# Bounds from the two-particle reduced Hamiltonian: 5 electrons in 4 orbitals of Si₄⁺ as a flat ring with equal angles and spacing 2.20 Å

Si₄⁺, as a flat ring with equal angles and spacing 2.20 Å. We keep 5 electrons in 4 localized ROHF/cc-pVDZ orbitals of the doublet, and freeze the other 50. Filled in the mean field: 1 = s(Si2), 2 = p(Si1) + p(Si2) + p(Si3) + p(Si4). Half filled: 3 = sp(Si1) − sp(Si3). Empty: 4 = p(Si2) − p(Si4).

H = Σ h_pq E_pq + ½ Σ (pq|rs) (E_pq E_rs − δ_qr E_ps), where E_pq = a†_p↑ a_q↑ + a†_p↓ a_q↓. It is defined by these rounded integrals, in units of 10 millihartree, with h_pq = h_qp and (pq|rs) = (qp|rs) = (rs|pq). Any others are zero.
h11 = −180, h22 = −147, h33 = −130, h44 = −125, h24 = −11
(11|11) = 39, (11|22) = 24, (11|33) = 21, (11|44) = 23, (22|22) = 27, (22|33) = 22, (22|44) = 25, (33|33) = 26, (33|44) = 20, (44|44) = 28
(12|12) = 2, (13|13) = 1, (14|14) = 3, (24|24) = 6
(11|24) = 6, (44|24) = −3
(12|14) = 2

Proved bounds are rounded outwards, and the gaps between them come from the printed numbers. Means, estimates and other approximate numbers below are rounded one at a time, so a list of them can miss its exact total in the last digit, and one that shows as zero may just be small. The bounds and gains that are used to compare choices come from unrounded coefficients, so a proof with rounded ones can differ from them. Choices that are combined are tuned again together, so their gains do not simply add.

The aim is to bound the lowest energy E of 5 electrons from below, with a proof that diagonalizes only a two-particle matrix.

## A trial state

H is small enough to diagonalize numerically, so we use the ground state and its energy to choose a short trial state, allowing up to nine configurations and 36 determinants in all. For an upper bound, mix these configurations, where |22↑0⟩ means a†_1↑ a†_1↓ a†_2↑ a†_2↓ a†_3↑ acting on the vacuum, and so on:
φ1 = |22↑0⟩
φ2 = |20↑2⟩
The determinant |22↑0⟩ has the energy −2·180 − 2·147 − 130 + 39 + 27 + 4·24 + 2·21 + 2·22 − 2·2 − 1 = −541. By the Slater–Condon rules, the lower triangle of ⟨φi|H + 541|φj⟩ is
φ1: 0
φ2: 6, 35
Take ψ = 10 φ1 − 2 φ2. Then ⟨ψ|H + 541|ψ⟩ = −100 and ⟨ψ|ψ⟩ = 104, so E ≤ −541 − 100/104 ≤ −541.96.

## Putting every pair in the lowest pair state

Each of N particles belongs to N − 1 pairs, so H is the sum over all pairs of M/(N − 1), where M = h(1) + h(2) + (N − 1) v(1, 2) is Coleman's reduced Hamiltonian for two particles, and v is the repulsion. If M's lowest eigenvalue is m, then M − m is a sum of projectors on pair states, each of which contributes the square of an operator that removes a pair. There are N(N − 1)/2 pairs, so E ≥ N m/2.

Write s12 for the singlet pair state of orbitals 1 and 2, t12 for their triplets, and so on. The diagonal of M is 2 h_pp + (N − 1)(pp|pp) for s_pp, and h_pp + h_qq + (N − 1)((pp|qq) ± (pq|pq)) for s_pq and t_pq. All eigenvalues below include the off-diagonal elements too, and were bounded in exact arithmetic.

With N = 5 electrons, the diagonal is
s11 −204, s12 −223, s13 −222, s14 −201, s22 −186, s23 −189, s24 −148, s33 −156, s34 −175, s44 −138
t12 −239, t13 −230, t14 −225, t23 −189, t24 −196, t34 −175
Its lowest singlet and triplet eigenvalues are at least −235.71 and −240.61, so E ≥ −2.5·240.61 = −601.525.

The same can be done with the 3 holes. The completely filled state has the energy −528. Holes repel each other as electrons do, and their one-particle matrix is minus the Fock matrix of that state, h′_pq = −h_pq − Σ_r (2 (pq|rr) − (pr|rq)):
h′11 = 11, h′22 = −14, h′33 = −21, h′44 = −30, h′24 = 4

With N = 3 holes, the diagonal is
s11 100, s12 49, s13 34, s14 33, s22 26, s23 9, s24 18, s33 10, s34 −11, s44 −4
t12 41, t13 30, t14 21, t23 9, t24 −6, t34 −11
Its lowest singlet and triplet eigenvalues are at least −11.78 and −11.78, so E ≥ −528 − 1.5·11.78 = −545.67.

Holes do better, so go on with holes. The bound is still about 3.7 below the upper bound.

## Limits on how the pairs can be distributed

From now on let s12 and t12 also stand for the mean numbers of hole pairs in those states, and n1 for the mean number of holes in orbital 1. Counting pairs gives 2 n1 = 2 s11 + Σ_q (s1q + t1q), over q ≠ 1. The bound lets all 3 pairs sit in one state, which fermions can't do. None of these quantities can be negative:
- 1.5 − Σ s, summed over all singlet states, which is half the excess of the total spin squared over its least value.
- 1 − n_p + s_pp, 2 − n_p − n_q + 2 s_pq and 6 − 3 n_p − 3 n_q + 2 t_pq, from squaring the operators that add a pair of holes (the D condition).
- n_p − 2 s_pp, n_p + s_pq − t_pq and 3 n_p − 3 s_pq − t_pq, from squaring the operators that flip a spin in p, or move a particle from p to q without or with a spin matrix (the G condition).
Subtracting any positive multiples of them from H only lowers it, and changes only the diagonal of M and a constant. Subtracting x s_pq or x t_pq lowers that element by 2x, and subtracting x n_p lowers each element by x for each of its particles in p.

Optimizing all 45 quantities together shows that they could raise the bound to about −544.23 (computed, not proved), and we look for a short proof that comes close to that. We add a few quantities at a time, and stop when the rest would close little of the gap to the upper bound.

## Round 1

The bound so far would be reached by about these numbers of pairs, after sharing out any under 0.1 among the rest:
s34 = 1.5, t34 = 1.5
They imply n ≈ (0.00, 0.00, 1.50, 1.50), against (0.00, 0.08, 1.00, 1.92) in ψ. By itself a quantity can help only if it is negative for these numbers, and it can be used most heavily if it is nearly zero in ψ. Each table has a selection of the quantities not yet subtracted. Of those that are clearly negative, it has up to seven that are most negative compared with their effect on M, and any with Σ s. Of those that are clearly positive, it has the one that is smallest in ψ. The last column is what each quantity would add alone, with the best multiples (computed, not proved).

| quantity | for these numbers | in ψ | gain |
| --- | --- | --- | --- |
| 1 − n3 + s33 | −0.50 | 0.00 | 1.3 |
| 1 − n4 + s44 | −0.50 | 0.04 | 1.2 |
| n4 − 2 s44 | 1.50 | 0.00 | 0.0 |
| 3 n3 − 3 s34 − t34 | −1.50 | 0.12 | 0.0 |
| 3 n4 − 3 s34 − t34 | −1.50 | 2.88 | 0.0 |

Optimizing these together, and leaving out those that add little, leads us to subtract
2.5(1 − n3 + s33)

This leaves the constant 2.5 to pay, and the diagonal of M becomes
s11 100, s12 49, s13 36.5, s14 33, s22 26, s23 11.5, s24 18, s33 10, s34 −8.5, s44 −4
t12 41, t13 32.5, t14 21, t23 11.5, t24 −6, t34 −8.5
Its lowest singlet and triplet eigenvalues are at least −9.28 and −9.28, so E ≥ −528 − 1.5·9.28 − 2.5 = −544.42.

## Where the slack is

As we saw, all the quantities together give about −544.23. They only change the diagonal of M. The full D, Q and G conditions, whose squares also mix different orbitals, would give about −542.08 with the same limit on the spin (both computed, not proved).

The lower bound is at most 2.46 below the upper bound. Evaluating each nonnegative part in ψ shows where that slack lies.

| part | slack |
| --- | --- |
| 2.5(1 − n3 + s33) | 0.00 |
| the pairs above the lowest eigenvalue of M | 2.46 |

## Result

So −544.42 ≤ E ≤ −541.96 is proved for this Hamiltonian. The window is 2.46 wide (about 25 millihartree). Diagonalizing in floating point gives E ≈ −542.08, which isn't part of the proof.

# The same method for 7 electrons in 5 orbitals of AsF⁻ at 3.40 Å

AsF⁻, with its nuclei 3.40 Å apart along z. We keep 7 electrons in 5 localized ROHF/def2-TZVP orbitals of the doublet, and freeze the other 36. Filled in the mean field: 1 = s(As), 2 = pz(F), 3 = px(As). Half filled: 4 = py(As). Empty: 5 = pz(As).

H = Σ h_pq E_pq + ½ Σ (pq|rs) (E_pq E_rs − δ_qr E_ps), where E_pq = a†_p↑ a_q↑ + a†_p↓ a_q↓. It is defined by these rounded integrals, in units of 10 millihartree, with h_pq = h_qp and (pq|rs) = (qp|rs) = (rs|pq). Any others are zero.
h11 = −238, h22 = −176, h33 = −185, h44 = −187, h55 = −189, h12 = 1, h15 = −6, h25 = 2
(11|11) = 45, (11|22) = 16, (11|33) = 39, (11|44) = 40, (11|55) = 39, (22|22) = 79, (22|33) = 15, (22|44) = 15, (22|55) = 19, (33|33) = 38, (33|44) = 34, (33|55) = 34, (44|44) = 39, (44|55) = 34, (55|55) = 38
(13|13) = 8, (14|14) = 9, (15|15) = 8, (25|25) = 2, (34|34) = 2, (35|35) = 2, (45|45) = 2
(11|25) = −3, (22|15) = 3, (22|25) = 10, (33|25) = −2, (44|25) = −2, (55|15) = 1, (55|25) = −2
(12|15) = −1

The aim is to bound the lowest energy E of 7 electrons from below, with a proof that diagonalizes only a two-particle matrix.

## A trial state

H is small enough to diagonalize numerically, so we use the ground state and its energy to choose a short trial state, allowing up to nine configurations and 36 determinants in all. For an upper bound, mix these configurations, where |22↑↑↑⟩ means a†_1↑ a†_1↓ a†_2↑ a†_2↓ a†_3↑ a†_4↑ a†_5↑ acting on the vacuum, and so on:
φ1 = |22↑↑↑⟩
φ2 = |2↑↑↑2⟩
The determinant |22↑↑↑⟩ has the energy −2·238 − 2·176 − 185 − 187 − 189 + 45 + 79 + 4·16 + 2·39 + 2·40 + 2·39 + 2·15 + 2·15 + 2·19 + 34 + 34 + 34 − 8 − 9 − 8 − 2 − 2 − 2 − 2 = −798. By the Slater–Condon rules, the lower triangle of ⟨φi|H + 798|φj⟩ is
φ1: 0
φ2: −1, 22
Take ψ = 20 φ1 + φ2. Then ⟨ψ|H + 798|ψ⟩ = −18 and ⟨ψ|ψ⟩ = 401, so E ≤ −798 − 18/401 ≤ −798.04.

## Putting every pair in the lowest pair state

All eigenvalues below include the off-diagonal elements too, and were bounded in exact arithmetic.

With N = 7 electrons, the diagonal is
s11 −206, s12 −318, s13 −141, s14 −131, s15 −145, s22 122, s23 −271, s24 −273, s25 −239, s33 −142, s34 −156, s35 −158, s44 −140, s45 −160, s55 −150
t12 −318, t13 −237, t14 −239, t15 −241, t23 −271, t24 −273, t25 −263, t34 −180, t35 −182, t45 −184
Its lowest singlet and triplet eigenvalues are at least −322.9 and −321.65, so E ≥ −3.5·322.9 = −1130.15.

The same can be done with the 3 holes. The completely filled state has the energy −637. Holes repel each other as electrons do, and their one-particle matrix is minus the Fock matrix of that state, h′_pq = −h_pq − Σ_r (2 (pq|rr) − (pr|rq)):
h′11 = −50, h′22 = −31, h′33 = −85, h′44 = −85, h′55 = −87, h′12 = −1, h′15 = −1, h′25 = 3

With N = 3 holes, the diagonal is
s11 −10, s12 −49, s13 −41, s14 −37, s15 −43, s22 96, s23 −86, s24 −86, s25 −76, s33 −94, s34 −98, s35 −100, s44 −92, s45 −100, s55 −98
t12 −49, t13 −73, t14 −73, t15 −75, t23 −86, t24 −86, t25 −84, t34 −106, t35 −108, t45 −108
Its lowest singlet and triplet eigenvalues are at least −101.47 and −108.08, so E ≥ −637 − 1.5·108.08 = −799.12.

Holes do better, so go on with holes. The bound is still about 1.1 below the upper bound.

## Limits on how the pairs can be distributed

From now on let s12 and t12 also stand for the mean numbers of hole pairs in those states, and n1 for the mean number of holes in orbital 1. Counting pairs gives 2 n1 = 2 s11 + Σ_q (s1q + t1q), over q ≠ 1. None of these quantities can be negative:
- 1.5 − Σ s, summed over all singlet states, which is half the excess of the total spin squared over its least value.
- 1 − n_p + s_pp, 2 − n_p − n_q + 2 s_pq and 6 − 3 n_p − 3 n_q + 2 t_pq, from squaring the operators that add a pair of holes (the D condition).
- n_p − 2 s_pp, n_p + s_pq − t_pq and 3 n_p − 3 s_pq − t_pq, from squaring the operators that flip a spin in p, or move a particle from p to q without or with a spin matrix (the G condition).
Subtracting x s_pq or x t_pq lowers that element by 2x, and subtracting x n_p lowers each element by x for each of its particles in p.

Optimizing all 71 quantities together shows that they could raise the bound to about −798.08 (computed, not proved), and we look for a short proof that comes close to that.

## Round 1

The bound so far would be reached by about these numbers of pairs, after sharing out any under 0.1 among the rest:
t35 = 1.5, t45 = 1.5
They imply n ≈ (0.00, 0.00, 0.75, 0.75, 1.50), against (0.00, 0.00, 1.00, 1.00, 1.00) in ψ. The last column is what each quantity would add alone, with the best multiples (computed, not proved).

| quantity | for these numbers | in ψ | gain |
| --- | --- | --- | --- |
| 1 − n3 + s33 | 0.25 | 0.00 | 0.0 |
| 1 − n5 + s55 | −0.50 | 0.00 | 1.0 |
| 2 − n3 − n5 + 2 s35 | −0.25 | 0.00 | 0.0 |
| n3 + s35 − t35 | −0.75 | 0.00 | 0.0 |
| 2 − n4 − n5 + 2 s45 | −0.25 | 0.00 | 0.0 |
| n4 + s45 − t45 | −0.75 | 0.00 | 0.0 |

Optimizing these together, and leaving out those that add little, leads us to subtract
0.7(n3 + s35 − t35) + 0.7(n4 + s45 − t45)

This leaves the constant 0 to pay, and the diagonal of M becomes
s11 −10, s12 −49, s13 −41.7, s14 −37.7, s15 −43, s22 96, s23 −86.7, s24 −86.7, s25 −76, s33 −95.4, s34 −99.4, s35 −102.1, s44 −93.4, s45 −102.1, s55 −98
t12 −49, t13 −73.7, t14 −73.7, t15 −75, t23 −86.7, t24 −86.7, t25 −84, t34 −107.4, t35 −107.3, t45 −107.3
Its lowest singlet and triplet eigenvalues are at least −102.19 and −107.4, so E ≥ −637 − 1.5·107.4 = −798.1.

## Where the slack is

As we saw, all the quantities together give about −798.08. They only change the diagonal of M. The full D, Q and G conditions, whose squares also mix different orbitals, would give about −798.08 with the same limit on the spin (both computed, not proved).

The lower bound is at most 0.06 below the upper bound.

| part | slack |
| --- | --- |
| 0.7(n3 + s35 − t35) | 0.00 |
| 0.7(n4 + s45 − t45) | 0.00 |
| the pairs above the lowest eigenvalue of M | 0.05 |
| rounding of the total and of the rows above | 0.01 |

## Result

So −798.10 ≤ E ≤ −798.04 is proved for this Hamiltonian. The window is 0.06 wide (about 0.60 millihartree). Diagonalizing in floating point gives E ≈ −798.08, which isn't part of the proof.

# The same method for 3 electrons in 5 orbitals of the radical [BH2][Al][Cl]

The radical AlBClH₂ (SMILES [BH2][Al][Cl]). Its heavy atoms lie in the xy plane. Bond lengths in Å: B–Al 1.95. We keep 3 electrons in 5 localized ROHF/cc-pVDZ orbitals of the doublet, and freeze the other 34. Filled in the mean field: 1 = σ(B–Al). Half filled: 2 = π(B–Al). Empty: 3 = pz(Al), 4 = π*(B–Al), 5 = σ*(B–Al).

H = Σ h_pq E_pq + ½ Σ (pq|rs) (E_pq E_rs − δ_qr E_ps), where E_pq = a†_p↑ a_q↑ + a†_p↓ a_q↓. It is defined by these rounded integrals, in units of 10 millihartree, with h_pq = h_qp and (pq|rs) = (qp|rs) = (rs|pq). Any others are zero.
h11 = −130, h22 = −90, h33 = −71, h44 = −71, h55 = −70, h12 = −1, h14 = 1, h15 = −7, h24 = −6, h25 = −1, h45 = 1
(11|11) = 47, (11|22) = 35, (11|33) = 30, (11|44) = 32, (11|55) = 42, (22|22) = 32, (22|33) = 24, (22|44) = 30, (22|55) = 33, (33|33) = 31, (33|44) = 25, (33|55) = 27, (44|44) = 32, (44|55) = 33, (55|55) = 43
(12|12) = 5, (13|13) = 3, (14|14) = 2, (15|15) = 9, (23|23) = 1, (24|24) = 8, (25|25) = 2, (34|34) = 1, (35|35) = 3, (45|45) = 3
(11|12) = 1, (11|14) = −1, (11|15) = 4, (11|24) = 3, (11|25) = 1, (11|45) = −1, (22|15) = 3, (22|24) = 4, (22|25) = 1, (22|45) = −1, (33|15) = −3, (33|24) = −3, (44|15) = 3, (44|24) = 4, (44|25) = 1, (44|45) = −1, (55|12) = 1, (55|14) = −1, (55|15) = 8, (55|24) = 6, (55|25) = 1, (55|45) = −1
(12|14) = −1, (12|15) = 1, (12|24) = 1, (12|25) = −1, (12|45) = 3, (13|35) = −3, (14|25) = 2, (15|24) = 6, (15|25) = 1, (15|45) = −1, (23|34) = −1

The aim is to bound the lowest energy E of 3 electrons from below, with a proof that diagonalizes only a two-particle matrix.

## A trial state

H is small enough to diagonalize numerically, so we use the ground state and its energy to choose a short trial state, allowing up to nine configurations and 36 determinants in all. For an upper bound, mix these configurations, where |2↑000⟩ means a†_1↑ a†_1↓ a†_2↑ acting on the vacuum, and so on:
φ1 = |2↑000⟩
φ2 = |0↑002⟩
φ3 = 2|↑00↑↓⟩ − |↑00↓↑⟩ − |↓00↑↑⟩
φ4 = |0↑200⟩
φ5 = |200↑0⟩
The determinant |2↑000⟩ has the energy −2·130 − 90 + 47 + 2·35 − 5 = −238. By the Slater–Condon rules, the lower triangle of ⟨φi|H + 238|φj⟩ is
φ1: 0
φ2: 9, 115
φ3: −18, −9, 468
φ4: 3, 3, 0, 84
φ5: 1, 0, 0, 0, 16
Take ψ = 50 φ1 − 4 φ2 + 2 φ3 − 2 φ4 − 3 φ5. Then ⟨ψ|H + 238|ψ⟩ = −3716 and ⟨ψ|ψ⟩ = 2553, so E ≤ −238 − 3716/2553 ≤ −239.45.

## Putting every pair in the lowest pair state

All eigenvalues below include the off-diagonal elements too, and were bounded in exact arithmetic.

With N = 3 electrons, the diagonal is
s11 −166, s12 −140, s13 −135, s14 −133, s15 −98, s22 −116, s23 −111, s24 −85, s25 −90, s33 −80, s34 −90, s35 −81, s44 −78, s45 −69, s55 −54
t12 −160, t13 −147, t14 −141, t15 −134, t23 −115, t24 −117, t25 −98, t34 −94, t35 −93, t45 −81
Its lowest singlet and triplet eigenvalues are at least −171.01 and −161.07, so E ≥ −1.5·171.01 = −256.515.

The same can be done with the 7 holes. The completely filled state has the energy 491. Holes repel each other as electrons do, and their one-particle matrix is minus the Fock matrix of that state, h′_pq = −h_pq − Σ_r (2 (pq|rr) − (pr|rq)):
h′11 = −176, h′22 = −170, h′33 = −164, h′44 = −187, h′55 = −226, h′12 = −1, h′14 = 2, h′15 = −15, h′24 = −16, h′25 = −4, h′45 = 5

With N = 7 holes, the diagonal is
s11 −70, s12 −106, s13 −142, s14 −159, s15 −96, s22 −148, s23 −184, s24 −129, s25 −186, s33 −142, s34 −195, s35 −210, s44 −182, s45 −197, s55 −194
t12 −166, t13 −178, t14 −183, t15 −204, t23 −196, t24 −225, t25 −210, t34 −207, t35 −246, t45 −233
Its lowest singlet and triplet eigenvalues are at least −239.65 and −249.84, so E ≥ 491 − 3.5·249.84 = −383.44.

Electrons do better, so go on with electrons. The bound is still about 17.1 below the upper bound.

## Limits on how the pairs can be distributed

From now on let s12 and t12 also stand for the mean numbers of electron pairs in those states, and n1 for the mean number of electrons in orbital 1. Counting pairs gives 2 n1 = 2 s11 + Σ_q (s1q + t1q), over q ≠ 1. None of these quantities can be negative:
- 1.5 − Σ s, summed over all singlet states, which is half the excess of the total spin squared over its least value.
- 1 − n_p + s_pp, 2 − n_p − n_q + 2 s_pq and 6 − 3 n_p − 3 n_q + 2 t_pq, from squaring the operators that add a pair of electrons (the Q condition).
- n_p − 2 s_pp, n_p + s_pq − t_pq and 3 n_p − 3 s_pq − t_pq, from squaring the operators that flip a spin in p, or move a particle from p to q without or with a spin matrix (the G condition).
Subtracting x s_pq or x t_pq lowers that element by 2x, and subtracting x n_p lowers each element by x for each of its particles in p.

Optimizing all 71 quantities together shows that they could raise the bound to about −243.42 (computed, not proved), and we look for a short proof that comes close to that.

## Round 1

The bound so far would be reached by about these numbers of pairs, after sharing out any under 0.1 among the rest:
s11 = 3
They imply n ≈ (3.00, 0.00, 0.00, 0.00, 0.00), against (1.97, 0.99, 0.00, 0.01, 0.02) in ψ. That puts more than two electrons in orbital 1. The last column is what each quantity would add alone, with the best multiples (computed, not proved).

| quantity | for these numbers | in ψ | gain |
| --- | --- | --- | --- |
| 1.5 − Σ s | −1.50 | 0.00 | 7.5 |
| 1 − n1 + s11 | 1.00 | 0.01 | 0.0 |
| n1 − 2 s11 | −3.00 | 0.01 | 9.7 |
| 2 − n1 − n2 + 2 s12 | −1.00 | 0.02 | 5.1 |
| 6 − 3 n1 − 3 n2 + 2 t12 | −3.00 | 0.05 | 7.1 |
| 2 − n1 − n3 + 2 s13 | −1.00 | 0.02 | 6.5 |
| 6 − 3 n1 − 3 n3 + 2 t13 | −3.00 | 0.07 | 8.9 |
| 2 − n1 − n4 + 2 s14 | −1.00 | 0.02 | 4.8 |

Optimizing these together, and leaving out those that add little, leads us to subtract
5.4(1.5 − Σ s) + 6.7(2 − n1 − n2 + 2 s12)

This leaves the constant 21.5 to pay, and the diagonal of M becomes
s11 −141.8, s12 −142.6, s13 −117.5, s14 −115.5, s15 −80.5, s22 −91.8, s23 −93.5, s24 −67.5, s25 −72.5, s33 −69.2, s34 −79.2, s35 −70.2, s44 −67.2, s45 −58.2, s55 −43.2
t12 −146.6, t13 −140.3, t14 −134.3, t15 −127.3, t23 −108.3, t24 −110.3, t25 −91.3, t34 −94, t35 −93, t45 −81
Its lowest singlet and triplet eigenvalues are at least −147.97 and −147.96, so E ≥ −1.5·147.97 − 21.5 = −243.455.

## Where the slack is

As we saw, all the quantities together give about −243.42. They only change the diagonal of M. The full D, Q and G conditions, whose squares also mix different orbitals, would give about −239.87 with the same limit on the spin (both computed, not proved).

The lower bound is at most 4.01 below the upper bound.

| part | slack |
| --- | --- |
| 5.4(1.5 − Σ s) | 0.00 |
| 6.7(2 − n1 − n2 + 2 s12) | 0.12 |
| the pairs above the lowest eigenvalue of M | 3.88 |
| rounding of the total and of the rows above | 0.01 |

## Result

So, rounding outwards, −243.46 ≤ E ≤ −239.45 is proved for this Hamiltonian. The window is 4.01 wide (about 40 millihartree). Diagonalizing in floating point gives E ≈ −239.67, which isn't part of the proof.

# The same method for 6 electrons in 5 orbitals of the molecule CC1(C)NCO1 with its C2–N bond stretched to 2.30 Å

The molecule C₄H₉NO (SMILES CC1(C)NCO1, with its heavy atoms numbered from the left), with its C2–N bond stretched from 1.47 to 2.30 Å. Bond lengths in Å: C2–O 1.39. We keep 6 electrons in 5 delocalized RHF/6-31G orbitals, named by their main parts, and freeze the other 42. Filled in the mean field: 1 = σ(C2–O), 2 = σ(C2–N) + sp(N), 3 = σ(C2–N) − sp(N). Empty: 4 = σ*(C2–N), 5 = σ*(C2–O). Only the repulsion integrals that round to at least 20 millihartree in size are kept, and the mean field of the others is included in h.

H = Σ h_pq E_pq + ½ Σ (pq|rs) (E_pq E_rs − δ_qr E_ps), where E_pq = a†_p↑ a_q↑ + a†_p↓ a_q↓. It is defined by these rounded integrals, in units of 10 millihartree, with h_pq = h_qp and (pq|rs) = (qp|rs) = (rs|pq). Any others are zero.
h11 = −282, h22 = −266, h33 = −237, h44 = −197, h55 = −168, h12 = 2, h13 = −2, h15 = 7, h23 = −1, h24 = 12, h25 = −3, h34 = 16, h35 = −2, h45 = −11
(11|11) = 79, (11|22) = 23, (11|33) = 28, (11|44) = 44, (11|55) = 70, (22|22) = 71, (22|33) = 52, (22|44) = 34, (22|55) = 23, (33|33) = 51, (33|44) = 36, (33|55) = 28, (44|44) = 51, (44|55) = 47, (55|55) = 68
(14|14) = 2, (15|15) = 18, (23|23) = 8, (24|24) = 4, (34|34) = 9, (45|45) = 3
(11|12) = −2, (11|13) = −4, (11|15) = −7, (11|23) = 4, (11|24) = 3, (11|25) = 2, (11|34) = 8, (11|35) = 4, (22|13) = 2, (22|23) = −4, (22|24) = −9, (22|34) = −12, (22|35) = −2, (22|45) = 3, (33|13) = 2, (33|23) = −3, (33|24) = −4, (33|34) = −9, (33|45) = 3, (44|14) = 2, (44|15) = 8, (44|23) = 4, (44|24) = 2, (44|34) = 6, (55|13) = −3, (55|15) = −3, (55|23) = 4, (55|24) = 4, (55|34) = 9, (55|35) = 3
(13|15) = 2, (14|45) = 2, (15|34) = 3, (15|35) = −2, (23|34) = 3, (24|34) = 4

The aim is to bound the lowest energy E of 6 electrons from below, with a proof that diagonalizes only a two-particle matrix.

## A trial state

H is small enough to diagonalize numerically, so we use the ground state and its energy to choose a short trial state, allowing up to nine configurations and 36 determinants in all. For an upper bound, mix these configurations, where |22↑↓0⟩ means a†_1↑ a†_1↓ a†_2↑ a†_2↓ a†_3↑ a†_4↓ acting on the vacuum, and so on:
φ1 = |22200⟩
φ2 = |02202⟩
φ3 = |22020⟩
φ4 = |22↑↓0⟩ − |22↓↑0⟩
φ5 = |2↑↓20⟩ − |2↓↑20⟩
φ6 = |↑2↑↓↓⟩ − |↑2↓↑↓⟩ − |↓2↑↓↑⟩ + |↓2↓↑↑⟩
φ7 = |2↑2↓0⟩ − |2↓2↑0⟩
φ8 = |20220⟩
φ9 = |↑2↓02⟩ − |↓2↑02⟩
The determinant |22200⟩ has the energy −2·282 − 2·266 − 2·237 + 79 + 71 + 51 + 4·23 + 4·28 + 4·52 − 2·8 = −973. By the Slater–Condon rules, the lower triangle of ⟨φi|H + 973|φj⟩ is
φ1: 0
φ2: 18, 217
φ3: 9, 0, 76
φ4: −2, 0, 28, 64
φ5: −8, 0, 14, −2, 206
φ6: 12, 12, 12, 28, 0, 630
φ7: −4, 0, −6, 8, −34, 0, 86
φ8: 4, 0, 8, 0, 16, 0, 18, 132
φ9: 4, 0, 0, 0, 0, 4, 0, 0, 330
Take ψ = 50 φ1 − 4 φ2 − 7 φ3 + 4 φ4 + 3 φ5 − φ6 + 3 φ7 − 2 φ8 − φ9. Then ⟨ψ|H + 973|ψ⟩ = −10472 and ⟨ψ|ψ⟩ = 2643, so E ≤ −973 − 10472/2643 ≤ −976.96.

## Putting every pair in the lowest pair state

All eigenvalues below include the off-diagonal elements too, and were bounded in exact arithmetic.

With N = 6 electrons, the diagonal is
s11 −169, s12 −433, s13 −379, s14 −249, s15 −10, s22 −177, s23 −203, s24 −273, s25 −319, s33 −219, s34 −209, s35 −265, s44 −139, s45 −115, s55 4
t12 −433, t13 −379, t14 −269, t15 −190, t23 −283, t24 −313, t25 −319, t34 −299, t35 −265, t45 −145
Its lowest singlet and triplet eigenvalues are at least −440.81 and −441.09, so E ≥ −3·441.09 = −1323.27.

The same can be done with the 4 holes. The completely filled state has the energy −528. Holes repel each other as electrons do, and their one-particle matrix is minus the Fock matrix of that state, h′_pq = −h_pq − Σ_r (2 (pq|rr) − (pr|rq)):
h′11 = −107, h′22 = −57, h′33 = −85, h′44 = −158, h′55 = −215, h′13 = 4, h′14 = −2, h′15 = −11, h′23 = −12, h′24 = −8, h′25 = −1, h′34 = −23, h′35 = −3, h′45 = −1

With N = 4 holes, the diagonal is
s11 23, s12 −95, s13 −108, s14 −127, s15 −58, s22 99, s23 38, s24 −101, s25 −203, s33 −17, s34 −108, s35 −216, s44 −163, s45 −223, s55 −226
t12 −95, t13 −108, t14 −139, t15 −166, t23 −10, t24 −125, t25 −203, t34 −162, t35 −216, t45 −241
Its lowest singlet and triplet eigenvalues are at least −241.81 and −243.24, so E ≥ −528 − 2·243.24 = −1014.48.

Holes do better, so go on with holes. The bound is still about 37.5 below the upper bound.

## Limits on how the pairs can be distributed

From now on let s12 and t12 also stand for the mean numbers of hole pairs in those states, and n1 for the mean number of holes in orbital 1. Counting pairs gives 3 n1 = 2 s11 + Σ_q (s1q + t1q), over q ≠ 1. The bound lets all 6 pairs sit in one state, which fermions can't do. None of these quantities can be negative:
- 3 − Σ s, summed over all singlet states, which is half the excess of the total spin squared over its least value.
- 1 − n_p + s_pp, 2 − n_p − n_q + 2 s_pq and 6 − 3 n_p − 3 n_q + 2 t_pq, from squaring the operators that add a pair of holes (the D condition).
- n_p − 2 s_pp, n_p + s_pq − t_pq and 3 n_p − 3 s_pq − t_pq, from squaring the operators that flip a spin in p, or move a particle from p to q without or with a spin matrix (the G condition).
Subtracting x s_pq or x t_pq lowers that element by 3x, and subtracting x n_p lowers each element by x for each of its particles in p.

Optimizing all 71 quantities together shows that they could raise the bound to about −991.29 (computed, not proved), and we look for a short proof that comes close to that.

## Round 1

The bound so far would be reached by about these numbers of pairs, after sharing out any under 0.1 among the rest:
t35 = 0.14, t45 = 5.86
They imply n ≈ (0.00, 0.00, 0.05, 1.95, 2.00), against (0.01, 0.02, 0.06, 1.93, 1.98) in ψ. The last column is what each quantity would add alone, with the best multiples (computed, not proved).

| quantity | for these numbers | in ψ | gain |
| --- | --- | --- | --- |
| 3 − Σ s | 3.00 | 0.00 | 0.0 |
| 1 − n4 + s44 | −0.95 | 0.03 | 1.4 |
| 1 − n5 + s55 | −1.00 | 0.01 | 0.8 |
| 2 − n3 − n5 + 2 s35 | −0.05 | 0.01 | 0.1 |
| n3 + s35 − t35 | −0.09 | 0.00 | 0.2 |
| 2 − n4 − n5 + 2 s45 | −1.95 | 0.00 | 4.3 |
| n4 + s45 − t45 | −3.91 | 0.01 | 2.7 |
| n5 + s45 − t45 | −3.86 | 0.07 | 1.4 |

Optimizing these together, and leaving out those that add little, leads us to subtract
6.6(3 − Σ s) + 11.3(1 − n4 + s44) + 2(2 − n3 − n5 + 2 s35) + 5.8(n4 + s45 − t45)

This leaves the constant 35.1 to pay, and the diagonal of M becomes
s11 42.8, s12 −75.2, s13 −86.2, s14 −101.7, s15 −36.2, s22 118.8, s23 59.8, s24 −75.7, s25 −181.2, s33 6.8, s34 −80.7, s35 −204.2, s44 −166.1, s45 −213.1, s55 −202.2
t12 −95, t13 −106, t14 −133.5, t15 −164, t23 −8, t24 −119.5, t25 −201, t34 −154.5, t35 −212, t45 −216.1
Its lowest singlet and triplet eigenvalues are at least −220.84 and −220.85, so E ≥ −528 − 2·220.85 − 35.1 = −1004.8.

## Round 2

The bound so far would be reached by about these numbers of pairs, after sharing out any under 0.1 among the rest:
s35 = 0.46, s45 = 1.03, s55 = 1.52, t35 = 0.88, t45 = 2.11
They imply n ≈ (0.00, 0.00, 0.45, 1.05, 2.51).

| quantity | for these numbers | in ψ | gain |
| --- | --- | --- | --- |
| n5 − 2 s55 | −0.53 | 0.00 | 1.3 |
| 2 − n1 − n5 + 2 s15 | −0.51 | 0.00 | 7.4 |
| 6 − 3 n1 − 3 n5 + 2 t15 | −1.52 | 0.00 | 10.1 |
| 6 − 3 n2 − 3 n5 + 2 t25 | −1.52 | 0.05 | 5.8 |
| 6 − 3 n3 − 3 n5 + 2 t35 | −1.10 | 0.04 | 3.4 |
| 3 n3 − 3 s35 − t35 | −0.92 | 0.00 | 9.1 |
| 2 − n4 − n5 + 2 s45 | 0.51 | 0.00 | 0.0 |
| 3 n4 − 3 s45 − t45 | −2.06 | 0.04 | 10.0 |

Optimizing these together with the ones subtracted earlier, and leaving out those that add little, leads us to subtract, in all,
5.8(6 − 3 n1 − 3 n5 + 2 t15) + 6(n4 + s45 − t45) + 3.7(3 n4 − 3 s45 − t45)

This leaves the constant 34.8 to pay, and the diagonal of M becomes
s11 57.8, s12 −77.6, s13 −90.6, s14 −126.7, s15 −23.2, s22 99, s23 38, s24 −118.1, s25 −185.6, s33 −17, s34 −125.1, s35 −198.6, s44 −197.2, s45 −207.4, s55 −191.2
t12 −77.6, t13 −90.6, t14 −138.7, t15 −166, t23 −10, t24 −142.1, t25 −185.6, t34 −179.1, t35 −198.6, t45 −211.6
Its lowest singlet and triplet eigenvalues are at least −214.68 and −214.7, so E ≥ −528 − 2·214.7 − 34.8 = −992.2.

## Where the slack is

As we saw, all the quantities together give about −991.29. They only change the diagonal of M. The full D, Q and G conditions, whose squares also mix different orbitals, would give about −977.23 with the same limit on the spin (both computed, not proved).

The lower bound is at most 15.24 below the upper bound.

| part | slack |
| --- | --- |
| 5.8(6 − 3 n1 − 3 n5 + 2 t15) | 0.01 |
| 6(n4 + s45 − t45) | 0.09 |
| 3.7(3 n4 − 3 s45 − t45) | 0.16 |
| the pairs above the lowest eigenvalue of M | 14.98 |

## Result

So −992.20 ≤ E ≤ −976.96 is proved for this Hamiltonian. The window is 15.24 wide (about 152 millihartree). Diagonalizing in floating point gives E ≈ −977.16, which isn't part of the proof.